Order of two Bloch levels at A in a tetragonal lattice with space group P4̄m2

A particle in the infinite continuum has H = −∇² + V, with

V = 0.4 C₁ − 0.2 C₂ − 0.3 C₃ + 0.5 C₄
C₁ = cos z
C₂ = cos x + cos y
C₃ = cos x sin z − cos y sin z
C₄ = cos x cos y cos z

The coordinates are the phases bᵢ·r of the cell's reciprocal basis, so ∇² = ∂x² + ∂y² + 0.75∂z², with energies in units of ħ²b₁²/2m. Reciprocal vectors G = (h, j, l) have integer entries, and |G|² = h² + j² + 0.75l².

At Bloch vector k = (1/2, 1/2, 1/2), sector A is even under (x, y, z) → (−y, −x, −z), and odd under (x, −y, z). Sector B is odd under (−x, y, z) and (−y, −x, −z). Bound their lowest levels, E_A and E_B, and Δ = E_B − E_A.

Bounds are rounded outwards (lower ones down, upper ones up), and each term in a sum's upper bound is rounded up. Percentages and bounds on Δ come from the printed numbers.

Term by term V ≥ −(0.4×1 + 0.2×2 + 0.3×2 + 0.5×1) = −1.9, and subdividing the cell proves V ≥ v = −1.31.

Sector A has symmetrized waves of kinetic energy 0.6875, 2.1875, 2.6875, …, of which eight are needed.

function | kinetic energy t | mean square
f₁ = sin(x/2) sin(y/2) cos(z/2) | 0.6875 | 1/8
f₂ = sin(x/2) sin(y/2) cos(3z/2) | 2.1875 | 1/8
f₃ = sin(3x/2) sin(y/2) cos(z/2) + sin(x/2) sin(3y/2) cos(z/2) | 2.6875 | 1/4
f₄ = sin(3x/2) sin(y/2) sin(z/2) − sin(x/2) sin(3y/2) sin(z/2) | 2.6875 | 1/4
f₅ = sin(3x/2) sin(y/2) cos(3z/2) + sin(x/2) sin(3y/2) cos(3z/2) | 4.1875 | 1/4
f₆ = sin(3x/2) sin(y/2) sin(3z/2) − sin(x/2) sin(3y/2) sin(3z/2) | 4.1875 | 1/4
f₇ = sin(3x/2) sin(3y/2) cos(z/2) | 4.6875 | 1/8
f₈ = sin(3x/2) sin(3y/2) cos(3z/2) | 6.1875 | 1/8

C₁f₁ = (1/2) f₁ + (1/2) f₂
C₂f₁ = −f₁ + (1/2) f₃
C₃f₁ = (1/4) f₄ + (1/4) f₆
C₄f₁ = (1/8) f₁ + (1/8) f₂ − (1/8) f₃ − (1/8) f₅ + (1/8) f₇ + (1/8) f₈
Vf₁ = 0.4625 f₁ + 0.2625 f₂ − 0.1625 f₃ − 0.075 f₄ − 0.0625 f₅ − 0.075 f₆ + 0.0625 f₇ + 0.0625 f₈

So f₁ has energy θ = 0.6875 + 0.4625 = 1.15, and squared couplings (after normalization) w₂ = 0.2625² = 441/6400, w₃ = 0.1625²×2 = 0.0528125, w₄ = 0.075²×2 = 0.01125, w₅ = 0.0625²×2 = 0.0078125, w₆ = 0.075²×2 = 0.01125, w₇ = 0.0625² = 1/256 and w₈ = 0.0625² = 1/256. Orthogonal to f₁, H ≥ t + v ≥ 2.1875 − 1.31 = 0.8775. By the Schur complement, any E below 0.8775 with Σ w/(t + v − E) ≤ θ − E is a lower bound. At E = 0.68 the sum is (441/6400)/0.1975 + 0.0640625/0.6975 + 0.0190625/2.1975 + (1/256)/2.6975 + (1/256)/4.1975 ≤ 0.349 + 0.092 + 0.009 + 0.002 + 0.001 = 0.453, and θ − E = 0.47, so E_A ≥ 0.68. Temple's inequality gives nothing from f₁, since 0.8775, the bound on the sector's second level, doesn't exceed θ. V averages 0.2 in f₂, so f₁ + u f₂ has energy (1.15 + 0.525 u + 2.3875 u²)/(1 + u²), and u = −0.2 gives E_A ≤ 1.10.

Sector B starts at t = 0.6875, 2.1875, 2.6875, …, of which eight are needed.

function | t | mean square
g₁ = sin(x/2) sin(y/2) sin(z/2) | 0.6875 | 1/8
g₂ = sin(x/2) sin(y/2) sin(3z/2) | 2.1875 | 1/8
g₃ = sin(3x/2) sin(y/2) cos(z/2) − sin(x/2) sin(3y/2) cos(z/2) | 2.6875 | 1/4
g₄ = sin(3x/2) sin(y/2) sin(z/2) + sin(x/2) sin(3y/2) sin(z/2) | 2.6875 | 1/4
g₅ = sin(3x/2) sin(y/2) cos(3z/2) − sin(x/2) sin(3y/2) cos(3z/2) | 4.1875 | 1/4
g₆ = sin(3x/2) sin(y/2) sin(3z/2) + sin(x/2) sin(3y/2) sin(3z/2) | 4.1875 | 1/4
g₇ = sin(3x/2) sin(3y/2) sin(z/2) | 4.6875 | 1/8
g₈ = sin(3x/2) sin(3y/2) sin(3z/2) | 6.1875 | 1/8

C₁g₁ = −(1/2) g₁ + (1/2) g₂
C₂g₁ = −g₁ + (1/2) g₄
C₃g₁ = (1/4) g₃ − (1/4) g₅
C₄g₁ = −(1/8) g₁ + (1/8) g₂ + (1/8) g₄ − (1/8) g₆ − (1/8) g₇ + (1/8) g₈
Vg₁ = −0.0625 g₁ + 0.2625 g₂ − 0.075 g₃ − 0.0375 g₄ + 0.075 g₅ − 0.0625 g₆ − 0.0625 g₇ + 0.0625 g₈

Here θ = 0.6875 − 0.0625 = 0.625, and w₂ = 0.2625² = 441/6400, w₃ = 0.075²×2 = 0.01125, w₄ = 0.0375²×2 = 0.0028125, w₅ = 0.075²×2 = 0.01125, w₆ = 0.0625²×2 = 0.0078125, w₇ = 0.0625² = 1/256 and w₈ = 0.0625² = 1/256. E must stay below 2.1875 − 1.31 = 0.8775. At E = 0.44 the sum is (441/6400)/0.4375 + 0.0140625/0.9375 + 0.0190625/2.4375 + (1/256)/2.9375 + (1/256)/4.4375 ≤ 0.158 + 0.015 + 0.008 + 0.002 + 0.001 = 0.184, and θ − E = 0.185, so E_B ≥ 0.44. Temple's inequality, with variance Σw = 703/6400, gives 0.625 − (703/6400)/0.2525 ≥ 0.18. V averages 0.2 in g₂, so g₁ + u g₂ has energy (0.625 + 0.525 u + 2.3875 u²)/(1 + u²), and u = −0.15 gives E_B ≤ 0.59.

So far −0.66 ≤ Δ ≤ −0.09, which already puts B lower. Now let P project on a sector's n functions of least kinetic energy, listed above or not. Ritz's upper bound ignores the rest. Schur's lower bound keeps the couplings to them, but lowers V to −1.31 among them. Aronszajn's lowers W = V + 1.31 ≥ 0 to WP(PWP)⁻¹PW, and also bounds the second level, which Temple's inequality needs.

sector | n | Ritz (upper) | Schur | Aronszajn | Temple | (upper − best lower)/splitting | time
A | 1 | 1.15 | 0.68 | 0.72 | no bound | 89% | 5 ms
A | 4 | 1.0638 | 1.0551 | 1.0552 | 1.0481 | 1.8% | 5 ms
A | 9 | 1.05891 | 1.05837 | 1.05837 | 1.05688 | 0.11% | 5 ms
A | 21 | 1.0584991 | 1.0584963 | 1.0584963 | 1.0584777 | 0.00058% | 6 ms
B | 1 | 0.63 | 0.44 | 0.45 | 0.37 | 37% | 6 ms
B | 4 | 0.583 | 0.571 | 0.571 | 0.566 | 2.5% | 6 ms
B | 9 | 0.57564 | 0.57544 | 0.57545 | 0.57503 | 0.039% | 6 ms
B | 21 | 0.5754909 | 0.5754880 | 0.5754880 | 0.5754736 | 0.00060% | 6 ms

Hence −0.4830111 ≤ Δ ≤ −0.4830054, and B is lower. Among all the levels at this k (uncertified), E_A is band 8 and E_B is band 4.

First-order perturbation theory gives Δ = −0.525. Second order gives 1.15 − (441/6400)/1.5 − 0.0640625/2 − 0.0190625/3.5 − (1/256)/4 − (1/256)/5.5 ≈ 1.0649 for A, which is provably too high, by about 1.3% of |Δ|. For B it gives 0.625 − (441/6400)/1.5 − 0.0140625/2 − 0.0190625/3.5 − (1/256)/4 − (1/256)/5.5 ≈ 0.5649, which is provably too low, by about 2.2% of |Δ|.

Against E_B ≈ 0.5754884 (from a more precise calculation), at n = 9 the Ritz value, 0.5756352, is 0.0001468 too high and the Schur bound, 0.5754499, is 0.0000385 too low. The omitted part of the state has mean kinetic energy 7.5 and mean potential 0.1 (uncertified), where the bound assumes −1.31. Giving every omitted function the least of their kinetic energies, 6.6875, makes the Schur bound 0.5754156, which multiplies its error by 1.9. Using the floor −1.9 instead makes the Schur bound 0.5754276, which multiplies its error by 1.6.